Casimir bounds for spins 1 on a centred wheel with 6 spokes

All 7 sites have spin s = 1. H = Σ J Sᵢ·Sⱼ over 12 bonds:
J = 1 on 1–7, 2–7, 3–7, 4–7, 5–7, 6–7
J = −1 on 1–2, 1–6, 2–3, 3–4, 4–5, 5–6
Bound E₀, the lowest of its 2187 energies, by splitting H into solvable pieces.

Bounds are rounded outwards (lower ones down, upper ones up). Gaps come from the printed bounds.

If H is a sum of pieces, E₀ is at least the sum of their lowest eigenvalues. S(A) sums the spins on the sites A, so S(A)² = Σ s(s+1) + 2Σ Sᵢ·Sⱼ. Two such spins of sizes a and b, coupled to c (written a ⊗ b → c), have S(A)·S(B) = [c(c+1) − a(a+1) − b(b+1)]/2. Images are under the 12 symmetries generated by (2 6)(3 5) and (1 2 3 4 5 6).

Minimizing each bond, E₀ ≥ −6×1×1 − 6×1×(1 + 1) = −18. That would need S₇·S(1…6) = −6×2 = −12, below its minimum −7.

A star is a site with some of its neighbours. A linear program shares the couplings among stars:
  S₇·S(1…6) ≥ −1×(6 + 1) = −7
  −S₁·S₂ ≥ −1×1 = −1; likewise S₁·S₆, S₂·S₃, S₃·S₄, S₄·S₅ and S₅·S₆
So E₀ ≥ −7 − 6×1 = −13.

Any state's mean energy bounds E₀ from above. A collinear state with 7 down satisfies every bond and gives −12×1 = −12. In a coupled state Sᵢ acts as gᵢS(A) (projection theorem), with g = 1 at first. Joining A to B adds the energy K times the product S(A)·S(B), where K = Σ J gᵢgⱼ over the bonds between them:
  Align S(1…6) to 6: g = 1/6, inner bonds −6×1×1 = −6.
  S(1…6) with S₇, 6 ⊗ 1 → 5: product (30 − 42 − 2)/2 = −7, K = 6×1×(1/6) = 1, energy −7.
So E₀ ≤ −6 − 7 = −13, with S = 5.

method | certified E₀ | relative gap to −13.000
12 bonds | ≥ −18.000 | 38%
+ 81 stars | ≥ −13.000 | 0
SDP, ⟨O†O⟩ ≥ 0 for O linear in the spins (4 moments, <0.1 s) | ≥ −24.001 | 85%
SDP, O quadratic (34 moments, <0.1 s) | ≥ −13.00001 | <0.001%
collinear | ≤ −12.000 | 7.7%
coupled | ≤ −13.000 | 0

The bounds meet: E₀ = −13 exactly, and the coupled state minimizes every piece of the last split at once.